Local energies for the transverse-field Ising model on the complete bipartite graph of 2 + 3 sites

The bonds ⟨ij⟩ are 1–3, 1–4, 1–5, 2–3, 2–4, 2–5. With Pauli matrices, H = Σ J ZᵢZⱼ − Σ h Xᵢ. Enclose the lowest eigenvalue E₀ for
  (a) J = −2; h = 3
  (b) J = −2; h = 2 on sites 1, 2 and 1 elsewhere

Bounds are rounded outwards (lower ones down, upper ones up). Percentages come from the rounded numbers as printed.

(a) No off-diagonal element is positive, so by Perron–Frobenius some ground state is nonnegative and has every symmetry. Up to the site permutations (3 4 5), (1 2) and (3 4), and flipping all spins, the amplitudes (with their weights) are ψ₁ on ↑↑↑↑↑ (2), ψ₂ on ↓↑↑↑↑ (4), ψ₃ on ↑↑↓↑↑ (6), ψ₄ on ↓↓↑↑↑ (2), ψ₅ on ↓↑↓↑↑ (12), ψ₆ on ↑↑↓↓↑ (6). The weight w counts the configurations that share an amplitude. H is symmetric for the squared norm Σ wψ², and ⟨H⟩ = Σ wψ(Hψ)/Σ wψ². On the amplitudes, H acts as
  (Hψ)₁ = −12ψ₁ − 6ψ₂ − 9ψ₃
  (Hψ)₂ = −3ψ₁ − 3ψ₄ − 9ψ₅
  (Hψ)₃ = −3ψ₁ − 4ψ₃ − 6ψ₅ − 6ψ₆
  (Hψ)₄ = −6ψ₂ + 12ψ₄ − 9ψ₆
  (Hψ)₅ = −3ψ₂ − 3ψ₃ − 6ψ₅ − 3ψ₆
  (Hψ)₆ = −6ψ₃ − 3ψ₄ − 6ψ₅ + 4ψ₆
The row sums are −27, −15, −19, −3, −15, −11, so E₀ ≥ −27 (Gershgorin).

For any positive ψ, the lowest level is a weighted average of the entry-by-entry ratios Hψ/ψ, as the overlap of ψ with that nonnegative ground state shows. So the least ratio is a lower bound (Barta), while ⟨H⟩ is an upper bound. ψ = (6, 2, 3, 1, 2, 2) gives Hψ = (−111, −39, −54, −18, −33, −25), with ratios −18.5, −19.5, −18, −18, −16.5, −12.5. The least gives E₀ ≥ −39/2 = −19.5, and ⟨H⟩ = (−1332 − 312 − 972 − 36 − 792 − 300)/(72 + 16 + 54 + 2 + 48 + 24) = −52/3 ≤ −17.3333.

ψ = (14, 5, 6, 2, 4, 3) gives Hψ = (−252, −84, −108, −33, −66, −54), with ratios −18, −16.8, −18, −16.5, −16.5, −18. The least gives E₀ ≥ −18, and ⟨H⟩ = (−7056 − 1680 − 3888 − 132 − 3168 − 972)/(392 + 100 + 216 + 8 + 192 + 54) = −8448/481 ≤ −17.5634.

ψ = (75, 24, 31, 10, 18, 15) gives Hψ = (−1323, −417, −547, −159, −318, −264), with ratios of about −17.64, −17.375, −17.65, −15.9, −17.67, −17.6. The least gives E₀ ≥ −53/3 ≥ −17.6667, and ⟨H⟩ = (−198450 − 40032 − 101742 − 3180 − 68688 − 23760)/(11250 + 2304 + 5766 + 200 + 3888 + 1350) ≤ −17.6044.

Hence −17.6667 ≤ E₀ ≤ −17.6044, a gap of 1.1% of the trial energy's depth below the best unsymmetrized configuration (at −12). Numerically (uncertified) E₀ ≈ −17.6059, so the lower bound has 98% of the slack.

(b) Now
  (Hψ)₁ = −12ψ₁ − 4ψ₂ − 3ψ₃
  (Hψ)₂ = −2ψ₁ − 2ψ₄ − 3ψ₅
  (Hψ)₃ = −ψ₁ − 4ψ₃ − 4ψ₅ − 2ψ₆
  (Hψ)₄ = −4ψ₂ + 12ψ₄ − 3ψ₆
  (Hψ)₅ = −ψ₂ − 2ψ₃ − 2ψ₅ − 2ψ₆
  (Hψ)₆ = −2ψ₃ − ψ₄ − 4ψ₅ + 4ψ₆
The row sums are −19, −7, −11, 5, −7, −3, so E₀ ≥ −19.

ψ = (4, 1, 1, 1, 1, 1) gives Hψ = (−55, −13, −14, 5, −7, −3), with ratios −13.75, −13, −14, 5, −7, −3. The least gives E₀ ≥ −14, and ⟨H⟩ = (−440 − 52 − 84 + 10 − 84 − 18)/(32 + 4 + 6 + 2 + 12 + 6) = −334/31 ≤ −10.7741.

ψ = (17, 3, 3, 1, 1, 1) gives Hψ = (−225, −39, −35, −3, −13, −7), with ratios of about −13.24, −13, −11.67, −3, −13, −7. The least gives E₀ ≥ −225/17 ≥ −13.2353, and ⟨H⟩ = (−7650 − 468 − 630 − 6 − 156 − 42)/(578 + 36 + 54 + 2 + 12 + 6) = −1119/86 ≤ −13.0116.

ψ = (65, 11, 9, 2, 3, 2) gives Hψ = (−851, −143, −117, −26, −39, −24), with ratios of about −13.09, −13, −13, −13, −13, −12. The least gives E₀ ≥ −851/65 ≥ −13.0924, and ⟨H⟩ = (−110630 − 6292 − 6318 − 104 − 1404 − 288)/(8450 + 484 + 486 + 8 + 108 + 24) ≤ −13.0790.

Hence −13.0924 ≤ E₀ ≤ −13.0790, a gap of 1.2% of the trial energy's depth below the best unsymmetrized configuration (at −12). Numerically E₀ ≈ −13.0794, so the lower bound has 97% of the slack.